Is there a gap in a chain of 3 species with biased exchange?

Each site of an infinite chain has the states |0⟩, |1⟩, |2⟩, and H = Σhᵢ, where hᵢ acts on 2 consecutive sites as 2P₁ + P₂ + P₃ + P₄, with orthogonal projectors on
P₁: |01⟩ − 2|10⟩
P₂: |02⟩ − 3|20⟩
P₃: |12⟩ − 4|21⟩
P₄: |22⟩
Bound Δ, the infimum of the positive spectrum over all finite defects and domain walls between zero-energy states.

All bounds are rounded outwards (lower ones down, upper ones up). The percentage after “at least” comes from the printed bounds, and is rounded down.

The moves conserve the counts N(1) and N(2). Up to period 3, the repeating patterns on which no term acts are 0 and 1.

Upper bounds. H maps a finite defect in such patterns only to other shapes and positions of it, and any positive level among these is at least Δ (z is the Bloch phase per step, tried at ±1). A search of hundreds of defects for low levels gave these examples:
- …111 2 111… only hops, in steps of 1. On it 17H = 17 − 4z − 4z⁻¹. At z = 1 this is 9/17.
- …000 1 000… only hops, in steps of 1. On it 5H = 10 − 4z − 4z⁻¹. At z = 1 this is 2/5.

On 3 sites, h₁+h₂ splits the strings on which it acts into connected classes:
001 010 100 (and 1 more with this spectrum): [[2,−4,0], [−4,10,−4], [0,−4,8]]/5, eigenvalues 0, 6/5, 14/5
002 020 200: [[1,−3,0], [−3,10,−3], [0,−3,9]]/10, eigenvalues 0, 7/10, 13/10
012 021 102 120 201 210: [[78,−40,−136,0,0,0], [−40,177,0,0,−51,0], [−136,0,289,−51,0,0], [0,0,−51,163,0,−40], [0,−51,0,0,221,−136], [0,0,0,−40,−136,432]]/170, eigenvalues 0, 0.708, 0.875, 1.29, 2.16, …
022 202 220: [[11,−3,0], [−3,10,−3], [0,−3,19]]/10, eigenvalues 7/10, 13/10, 2
112 121 211: [[1,−4,0], [−4,17,−4], [0,−4,16]]/17, eigenvalues 0, 13/17, 21/17
122 212 221: [[18,−4,0], [−4,17,−4], [0,−4,33]]/17, eigenvalues 13/17, 21/17, 2
222: 2

Lower bounds. Let εₘ be the least nonzero level of m consecutive terms with open ends. Terms more than 1 apart commute, so their products are ≥ 0, and ‖h‖ ≤ 2. Squaring the block and adding its translates, as Knabe did, then gives Δ ≥ (mεₘ − 2)/(m − 1). Gosset and Mozgunov's weights j(m + 1 − j) on the terms give (28/27)(ε₆ − 3/14) at m = 6. A semidefinite program also finds a γ for which H² − γH splits into positive m-term pieces and positive distant products, so Δ ≥ γ.
m | largest matrix | εₘ ≥ | in the class of | Knabe | Gosset–Mozgunov | unknowns in the program | γ | seconds
2 | 6 | 7/10 | 002 | none | none | 4 | 0.399999 | 0.04
3 | 12 | 0.5757 | 0002 | none | none | – | not run | 0.01
4 | 30 | 0.5145 | 00002 | 0.0193 | 0.136 | – | not run | 0.02
5 | 90 | 0.4803 | 000002 | 0.100 | 0.212 | – | not run | 0.06
6 | 210 | 0.4594 | 0000002 | 0.151 | 0.254 | – | not run | 0.2

A short certificate, checked exactly, is M = {h₁,h₂} + ΣᵢΣ_P aᵢ(P) g(P) Pᵢ ≥ 0, where h = Σg(P) P:
projector | g | a₁, a₂ | g − Σa
P₁ | 2 | 4/5, 4/5 | 2/5
P₂ | 1 | 3/10, 3/10 | 2/5
P₃ | 1 | 1/4, 7/20 | 2/5
P₄ | 1 | −1/2, 11/10 | 2/5
The anticommutators have total weight 1 at distance 1, as in H², and farther terms commute and have products ≥ 0. So the translates of M add up to at most H² − (2/5)H, and Δ ≥ 2/5. On each class of connected states on which a term acts, M is
001 010 100 (and 1 more with this spectrum): [[8,−24,16], [−24,72,−48], [16,−48,32]]/25, eigenvalues 0 (×2), 112/25
002 020 200: [[3,−12,9], [−12,48,−36], [9,−36,27]]/100, eigenvalues 0 (×2), 39/50
012 021 102 120 201 210: [[659,−340,−1304,408,120,0], [−340,931,320,0,−837,408], [−1304,320,2771,−999,0,120], [408,0,−999,664,320,−1100], [120,−837,0,320,2227,−3592], [0,408,120,−1100,−3592,7696]]/1700, eigenvalues 0, 0.0147, 0.0666, 0.792, 2.22, …
022 202 220: [[133,−42,9], [−42,48,−66], [9,−66,157]]/100, characteristic polynomial 250x³ − 845x² + 715x − 48, eigenvalues 0.0734, 1.31, 1.99
112 121 211: [[119,−556,320], [−556,2629,−1620], [320,−1620,1360]]/5780, eigenvalues 0, 0.0456, 0.665
122 212 221: [[7123,−1780,320], [−1780,2119,−3116], [320,−3116,9894]]/5780, eigenvalues 0.110, 1.26, 1.94
222: 13/5

The certificate meets the last defect's level, so Δ = 2/5 exactly. The level ε₆ exceeds Δ by at least 14%.